Energy bounds for the spin-½ transverse-field Ising chain with bonds from the substitution A → AABB, B → A

An infinite chain has spins Sₙ of length ½ (ħ = 1). A bond of type A adds −SˣₙSˣₙ₊₁ to H, and one of type B adds −0.5 SˣₙSˣₙ₊₁. Each site adds −0.25 Sᶻₙ. The letters are those of the infinite word that A → AABB, B → A generates. Bound the ground-state energy per site, e.

Bounds are rounded outwards (lower ones down, upper ones up). Gaps come from the printed bounds.

The word begins AABBAABBAAAABBAABBAAAABB. The letter counts transform by [[2, 1], [2, 0]], with leading eigenvalue 1 + √3, so A and B have frequencies √3/3 and (3 − √3)/3. Counting longer words in the substituted ones gives theirs likewise. Share each term equally among the windows of three spins that hold it. H is the sum of the windows' operators, so e is at least the mean of their lowest levels.

bonds | frequency | operator | lowest level
AA | (−1 + √3)/2 | −0.5 Sˣ₁Sˣ₂ − 0.5 Sˣ₂Sˣ₃ − (1/12) Sᶻ₁ − (1/12) Sᶻ₂ − (1/12) Sᶻ₃ | −0.27148
AB | (3 − √3)/6 | −0.5 Sˣ₁Sˣ₂ − 0.25 Sˣ₂Sˣ₃ − (1/12) Sᶻ₁ − (1/12) Sᶻ₂ − (1/12) Sᶻ₃ | −0.21917
BA | (3 − √3)/6 | −0.25 Sˣ₁Sˣ₂ − 0.5 Sˣ₂Sˣ₃ − (1/12) Sᶻ₁ − (1/12) Sᶻ₂ − (1/12) Sᶻ₃ | −0.21917
BB | (3 − √3)/6 | −0.25 Sˣ₁Sˣ₂ − 0.25 Sˣ₂Sˣ₃ − (1/12) Sᶻ₁ − (1/12) Sᶻ₂ − (1/12) Sᶻ₃ | −0.16977

So e ≥ −0.2279.

On four spins equal shares give −0.2248. Shares may depend on the word, if they still add up along the chain. These optimized and rounded ones do better:

bonds | frequency | operator | lowest level
AAA | (−3 + 2√3)/3 | −0.24 Sˣ₁Sˣ₂ − 0.52 Sˣ₂Sˣ₃ − 0.24 Sˣ₃Sˣ₄ − 0.02 Sᶻ₁ − 0.1 Sᶻ₂ − 0.1 Sᶻ₃ − 0.03 Sᶻ₄ | −0.2671
AAB | (3 − √3)/6 | −0.24 Sˣ₁Sˣ₂ − 0.68 Sˣ₂Sˣ₃ − 0.3 Sˣ₃Sˣ₄ − 0.02 Sᶻ₁ − 0.12 Sᶻ₂ − 0.18 Sᶻ₃ − 0.07 Sᶻ₄ | −0.3419
ABB | (3 − √3)/6 | −0.08 Sˣ₁Sˣ₂ − 0.12 Sˣ₂Sˣ₃ − 0.08 Sˣ₃Sˣ₄ − 0.04 Sᶻ₂ − 0.06 Sᶻ₃ − 0.01 Sᶻ₄ | −0.0839
BAA | (3 − √3)/6 | −0.3 Sˣ₁Sˣ₂ − 0.68 Sˣ₂Sˣ₃ − 0.24 Sˣ₃Sˣ₄ − 0.08 Sᶻ₁ − 0.18 Sᶻ₂ − 0.12 Sᶻ₃ − 0.03 Sᶻ₄ | −0.3468
BBA | (3 − √3)/6 | −0.08 Sˣ₁Sˣ₂ − 0.12 Sˣ₂Sˣ₃ − 0.08 Sˣ₃Sˣ₄ − 0.04 Sᶻ₂ − 0.04 Sᶻ₃ − 0.01 Sᶻ₄ | −0.0789

So e ≥ −0.2213.

From above, cut the chain into blocks in symmetrized ground states, so that cut bonds average to zero. For example, open blocks have ground energies −0.354 for A, −0.280 for B, −0.857 for AAA, −0.766 for AAB and −0.675 for ABB. Optimized cuts give e ≤ −0.161 for blocks of up to 2 spins, −0.190 for 4, −0.202 for 6, −0.204 for 8, −0.2095 for 10, −0.2097 for 12 and −0.2119 for 14. With up to six, the main blocks are BAAB (34% of the spins), AAAAB (23%) and BAAAA (23%). After 7 substitutions A and B become blocks of 1552 and 568 spins that tile the chain with the frequencies of A and B. On them, matrix-product states of bond dimension 16 have energies of at most −339.38 and −124.04, so the mean energy over the mean length gives e ≤ −0.21861.

In the optimized lower bounds below, each window may pass to the next any operator on their common spins, which can beat the shares printed above. A gap is the distance to −0.21861, as a fraction of |e| ≈ 0.21861.

spins | words | equal shares | gap | optimized | gap | time
3 | 4 | −0.2279 | 4.2% | −0.2247 | 2.8% | 0.1 s
4 | 5 | −0.2248 | 2.8% | −0.2210 | 1.1% | 0.2 s
5 | 7 | −0.2233 | 2.1% | −0.2197 | 0.50% | 0.5 s
6 | 8 | −0.2224 | 1.7% | −0.21914 | 0.24% | 3 s

Hence −0.21914 ≤ e ≤ −0.21861. The lower bound comes from the optimized windows of six spins in this table, by a separate certificate that is not printed.